Casimir inequalities for a spin-(1, 3/2, ½, ½) Heisenberg strip with four sites, three squares and one pendant spin per cell

Each cell n ∈ ℤ has spins aₙ, bₙ, cₙ and dₙ of lengths 1, 3/2, ½ and ½ (ħ = 1), and

H = Σₙ [aₙ·bₙ + aₙ·cₙ + dₙ·aₙ₊₁ + cₙ·dₙ + cₙ·cₙ₊₁ + dₙ·dₙ₊₁].

Bound the ground-state energy per cell, e, in exact rationals by adding angular momenta.

Bounds and percentage ranges are rounded outwards (lower ends down, upper ends up), but a fraction's decimal after ≈ is rounded to the nearest. The gap and percentages come from the printed bounds.

Averaged over n, let x = ⟨aₙ·bₙ⟩, y = ⟨aₙ·cₙ + dₙ·aₙ₊₁⟩/2, z = ⟨cₙ·dₙ⟩ and u = ⟨cₙ·cₙ₊₁ + dₙ·dₙ₊₁⟩/2, so that e = x + 2y + z + 2u. A block here is two groups of spins, with one coupling inside each and one between them. The pairs in a group of total length A add up to [A(A + 1) − Σs(s + 1)]/2, and groups of lengths A ≥ B have a scalar product in [−B(A + 1), AB]. A block's lowest level, averaged over its images under the lattice's symmetries, is a linear inequality on the means, and a linear program combines these.

Single bonds give x ≥ −5/2, y ≥ −1, z ≥ −3/4 and u ≥ −3/4, so e ≥ −5/2 − 2 − 3/4 − 3/2 = −27/4 = −6.75.

Blocks of three spins:
- a₁·(b₁ + c₁) ≥ −1×(2 + 1), so x + y ≥ −3 (the last optimum had −7/2).
- c₂·(c₁ + a₂) ≥ −½×(3/2 + 1), so y + u ≥ −5/4 (was −7/4).
- c₁·(d₁ + c₂) ≥ −½×(1 + 1), so z + u ≥ −1 (was −3/2).
Then e = (x + y) + (y + u) + (z + u) ≥ −3 − 5/4 − 1 = −21/4 = −5.25. An optimal point is x = −9/4, y = −3/4, z = −1/2, u = −1/2.

Blocks of four spins:
- a₂·(d₁ + b₂ + c₂) ≥ −1×(5/2 + 1), so x + 2y ≥ −7/2 (was −15/4).
- c₂·(c₁ + d₂ + c₃) ≥ −½×(3/2 + 1), so z + 2u ≥ −5/4 (was −3/2).
Then e = (x + 2y) + (z + 2u) ≥ −7/2 − 5/4 = −19/4 = −4.75. An optimal point is x = −5/2, y = −1/2, z = −3/4, u = −1/4. Such blocks of five or six gain nothing in x, y, z and u alone.

All two-group blocks of up to six among nine consecutive spins (ordered a₁, b₁, c₁, d₁, a₂, …), with 21 unknowns, stay at −19/4.

From above, take products of blocks in which two groups at full length are coupled to their least total spin. The projection theorem gives the moments, and a bond between blocks has their product. Periods of 1 and 2 cells were searched.
- Single spins, repeated every two cells: point a₁, d₁, b₂, c₂ up and b₁, c₁, a₂, d₂ down. Then x = −3/2, y = −1/2, z = −1/4 and u = −1/4, so e ≤ −13/4 = −3.25.
- Pairs, repeated every two cells: couple b₁ with a₁ to total spin ½, pointing up, so that ⟨a₁·b₁⟩ = −5/2, ⟨bᶻ₁⟩ = 5/6 and ⟨aᶻ₁⟩ = −1/3; likewise b₂ with a₂, pointing down; point c₁, d₂ up and d₁, c₂ down. Then x = −5/2, y = −1/6, z = −1/4 and u = −1/4, so e ≤ −43/12 ≈ −3.5833.
- Up to five spins, repeated every two cells: couple d₁ + b₂ + c₂ (spin 5/2) with a₂ to total spin 3/2, pointing down, so that, for example, ⟨a₂·b₂⟩ = −21/10, ⟨d₁·a₂⟩ = −7/10, ⟨bᶻ₂⟩ = −63/50, ⟨dᶻ₁⟩ = −21/50 and ⟨aᶻ₂⟩ = 3/5; likewise d₂ + b₃ + c₃ with a₃, pointing up. Then x = −21/10, y = −7/10, z = −441/2500 and u = −441/2500, so e ≤ −10073/2500 = −4.0292.

Numerically, weighted clusters of 10 spins certify e ≥ −4.495 (0.6 s for the best cluster tried), and a matrix-product state of bond dimension 32 certifies e ≤ −4.354 (3 s). The gap between the rational bounds −19/4 and −10073/2500 is 0.721, about 17% of |e| ≈ 4.354. By the numerical bounds, the rational lower bound's own error is 35 to 55% of that gap.

The matrix-product state has x = −2.262, y = −0.565, z = −0.342 and u = −0.310 (uncertified). Its excess over −19/4, which includes its own error, is the sum of each inequality's slack times its multiplier:

inequality | slack | multiplier | product
x + 2y ≥ −7/2 | 0.108 | 1 | 0.108
z + 2u ≥ −5/4 | 0.288 | 1 | 0.288

These products, from the rounded means, add up to 0.396.

With coupling J on the u bonds, e = x + 2y + z + 2Ju. Other blocks then matter too:
- c₂·(c₁ + c₃) ≥ −½×(1 + 1), so u ≥ −1/2.

J | optimal x, y, z, u | e ≥
0 to 1 | −5/2, −1/2, −3/4, −1/4 | −17/4 − (1/2)J
1 to 4 | −5/2, −1/2, −1/4, −1/2 | −15/4 − J